Moment hierarchy for the spin-1/2 XXZ model on the diamond-decorated square lattice, J = (1, 1), Δ = 2

Spins 1/2 with Pauli matrices X, Y, Z sit on the infinite square lattice with every bond replaced by a bonded pair of sites, each joined to both its ends. Its 2D cell has five sites (A, B1 to B4), and B1(0,−1) is B1 shifted by (0,−1) cells. Each cell's ten bonds form two symmetry classes:
class 1, J₁ = 1: A–B1, A–B1(0,−1), A–B2, A–B2(0,−1), A–B3, A–B3(1,0), A–B4, A–B4(1,0) (making a connected net)
class 2, J₂ = 1: B1–B2, B3–B4 (making dimers)
H = Σ J (XᵢXⱼ + YᵢYⱼ + Δ ZᵢZⱼ) counts each bond once, with Δ = 2. Bound the ground-state energy per site, e.

Bounds and proved ranges are rounded outwards (lower ends down, upper ends up). Gaps and percentages come from the printed numbers.

Let t₁, t₂ be the means of ⟨XX + YY⟩ over each class and z₁, z₂ those of ⟨ZZ⟩ over each class. Then e = 1.6 t₁ + 0.4 t₂ + 3.2 z₁ + 0.8 z₂. Averaged over spin rotations about z, a bond has ⟨XX⟩ = ⟨YY⟩ = t/2. Squares give a first bound. Products are symmetrized, so that anticommuting strings cancel, and a string outside H is bounded by ±1.
Call A site 0 and B1, B2, B3, B4, B1(0,−1), B2(0,−1), B3(1,0), B4(1,0) sites 1 to 8, with T₁ = X₀X₁+X₀X₂+X₀X₃+X₀X₄+X₀X₅+X₀X₆+X₀X₇+X₀X₈+Y₀Y₁+Y₀Y₂+Y₀Y₃+Y₀Y₄+Y₀Y₅+Y₀Y₆+Y₀Y₇+Y₀Y₈ and T₂ = Z₀Z₁+Z₀Z₂+Z₀Z₃+Z₀Z₄+Z₀Z₅+Z₀Z₆+Z₀Z₇+Z₀Z₈. For V = 12 + 0.79 T₁ + T₂,
  0 ≤ V² = 144 + 18.96 T₁ + 24T₂ + 0.6241 T₁² + 1.58 T₁T₂ + T₂².
On average T₁ = 8t₁, T₂ = 8z₁, T₁² ≤ 112 + 8t₂ − 16z₁, T₁T₂ = −8t₁ and T₂² ≤ 56 + 8z₂, so 139.04 t₁ + 4.9928 t₂ + 182.0144 z₁ + 8z₂ ≥ −269.8992.
Call B1 site 0 and A, A(0,1), B2 sites 1 to 3, with T₁ = X₀X₁+X₀X₂+Y₀Y₁+Y₀Y₂, T₂ = X₀X₃+Y₀Y₃, T₃ = Z₀Z₁+Z₀Z₂ and T₄ = Z₀Z₃. For V = 2.37 + 0.45 T₁ + 0.68 T₂ + 0.85 T₃ + T₄,
  0 ≤ V² = 5.6169 + 2.133 T₁ + 3.2232 T₂ + 4.029 T₃ + 4.74 T₄ + 0.2025 T₁² + 0.612 T₁T₂ + 0.765 T₁T₃ + 0.9 T₁T₄ + 0.4624 T₂² + 1.156 T₂T₃ + 1.36 T₂T₄ + 0.7225 T₃² + 1.7 T₃T₄ + T₄².
On average T₁ = 2t₁, T₂ = t₂, T₃ = 2z₁, T₄ = z₂, T₁² ≤ 8 − 4z₁, T₁T₂ = 2t₁, T₁T₃ = −2t₁, T₁T₄ = 0, T₂² = 2 − 2z₂, T₂T₃ = 0, T₂T₄ = −t₂, T₃² ≤ 4, T₃T₄ = 2z₁ and T₄² = 1, so 3.96 t₁ + 1.8632 t₂ + 10.648 z₁ + 3.8152 z₂ ≥ −12.0517.
Multiplying by 0.005839 and 0.199 and adding gives e ≥ −3.97423 + R, with the remainder R = 0.00011 t₁ + 0.00008 t₂ + 0.01827 z₁ − 0.00594 z₂ (rounded away from zero). Since t₁ ≥ −2, t₂ ≥ −2, z₁ ≥ −1 and z₂ ≤ 1, R ≥ −0.02459. So e ≥ −3.9989.

Any state bounds e from above. These repeat a unit along the given cell vectors, perhaps with commuting or disjoint gates on top, so that interval arithmetic can evaluate them on the infinite lattice.
optimized unit | repeated by | e ≤
five unentangled spins | (1,0) (0,1) | −2.4 + 10⁻⁶
five spins with 10 commuting gates exp(−iθSᶻSᶻ), one a bond, in local axes | (1,0) (0,1) | −2.6046
one 15-site cluster | (1,1) (1,−2) | −2.5397
one 15-site cluster joined by three 4-site gates | (1,0) (0,3) | −2.6000

The matrix ⟨P†Q⟩ over any list of operators is positive semidefinite in every state. A ground state averaged over symmetries keeps its energy, so entries can be equated under translations and 16 point operations, and many vanish or coincide by spin symmetries and time reversal. Optimizing over the remaining entries, or moments, is a semidefinite program, whose dual certificate is verified in interval arithmetic. Lists are centred on A and B1, with 1 included, and reach is the sum of an operator's sites' distances from the centre, in bonds. For example, with A, B1, B2, B3 as sites 0 to 3, the matrix's real part includes
P \ Q | X₀ | X₁ | X₂ | iZ₀Y₂ | iZ₀Y₃
X₀ | 1 | (1/2)t₁ | (1/2)t₁ | (1/2)t₁ | (1/2)t₁
X₁ | (1/2)t₁ | 1 | (1/2)t₂ | 0 | 0
X₂ | (1/2)t₁ | (1/2)t₂ | 1 | −z₁ | 0
iZ₀Y₂ | (1/2)t₁ | 0 | −z₁ | 1 | ⟨Y₂Y₃⟩
iZ₀Y₃ | (1/2)t₁ | 0 | 0 | ⟨Y₂Y₃⟩ | 1

rung | operators added (how many at each centre) | moments | e ≥ | relative gap to −2.6046 | uncertified t₁, t₂, z₁, z₂ | seconds
1 | X, Y, Z to reach 1 (27+12); H's own bond strings to reach 1 (24+9) | 14 | −2.7757 | 6.6% | −0.29, −0.65, −0.68, 0.14 | <0.1
2 | X, Y, Z to reach 4 (135+162); H's own bond strings to reach 5 (132+105) | 402 | −2.7374 | 5.1% | −0.35, −0.40, −0.76, 0.52 | 0.5
3 | other Pauli strings on bonds to reach 4 (120+138) | 569 | −2.7062 | 3.9% | −0.34, −0.28, −0.78, 0.56 | 1
4 | products of spins two steps apart to reach 2 (252+117) | 1382 | −2.6137 | 0.35% | −0.27, 0.02, −0.92, 0.95 | 4
5 | X, Y, Z to reach 5 (255+192); products of spins two steps apart to reach 3 (252+225); three-spin products to reach 4 (1080+756) | 4480 | −2.6084 | 0.15% | −0.25, 0.03, −0.93, 0.97 | 60
Three-spin products live on connected triples.

Starting from rung 4's −2.6137, each group of operators is either dropped or extended by one shell, and the extensions' gains were used to choose rung 5:
operators | e ≥ if dropped | next reach (how many) | moments | e ≥ if extended
X, Y, Z | −2.6284 | 5 (255+192) | 1434 | −2.6137
H's own bond strings | −2.6951 | 6 (168+105) | 1517 | −2.6137
other Pauli strings on bonds | −2.6736 | 5 (264+210) | 1816 | −2.6137
products of spins two steps apart | −2.7062 | 3 (252+225) | 1455 | −2.6135
three-spin products | absent | 2 (756+81) | 1986 | −2.6089
Dropping products of spins two steps apart costs most, 0.0925 or 1016% of that rung's gap. Of the extensions that were run, that of three-spin products gains most, 0.0048 or 53% of that rung's gap.

Rung 5 raises the −3.9989 worked out above to −2.6084, with a separate certificate that isn't printed. So −2.6084 ≤ e ≤ −2.6046, which is 0.2046 to 0.2084 below the unentangled state's −2.4. Diagonalizing 10 sites with periods (1,1) (1,−1) gives an uncertified −2.6151, which the lower bound rules out for the infinite lattice. Minimizing and maximizing a mean under rung 4 and e ≤ −2.6046 bounds it too.
symmetry-averaged mean | rung 5, uncertified | best trial state | proved range
t₁ | −0.255 | −0.246 | −0.321 to −0.211
t₂ | 0.033 | 0.032 | −0.073 to 0.065
z₁ | −0.933 | −0.937 | not run
z₂ | 0.967 | 0.968 | 0.837 to 0.978
XX on A–A(1,0) (2 steps) | 0.017 | not run | −0.005 to 0.055
XX on A–B1(1,0) (3 steps) | −0.003 | not run | −0.039 to 0.029
XX on A–B1(0,1) (3 steps) | −0.003 | not run | −0.051 to 0.042
XX on A–A(1,1) (4 steps) | 0.002 | not run | not run
XX on A–A(2,0) (4 steps) | 0.002 | not run | not run

At other values of Δ, rung 4 and a state with commuting gates, its repeating unit and angles chosen afresh for each row, give these bounds, beside the rung's uncertified means:
Δ | e ≥ | e ≤ | relative gap | t₁ | t₂ | z₁ | z₂ | XX on A–A(1,0)
0.5 | −1.5066 | −1.4197 | 6.1% | −0.85 | 0.12 | −0.19 | −0.17 | 0.33
1 | −1.7494 | −1.5514 | 13% | −0.60 | −0.52 | −0.30 | −0.26 | 0.19
1.5 | −2.0996 | −2.0599 | 1.9% | −0.41 | −0.33 | −0.66 | 0.44 | 0.10
2.5 | −3.1731 | −3.1682 | 0.15% | −0.21 | 0.02 | −0.95 | 0.97 | 0.01
3 | −3.7458 | −3.7426 | 0.086% | −0.18 | 0.02 | −0.97 | 0.98 | 0.01
4 | −4.9107 | −4.9090 | 0.035% | −0.14 | 0.01 | −0.98 | 0.99 | 0.005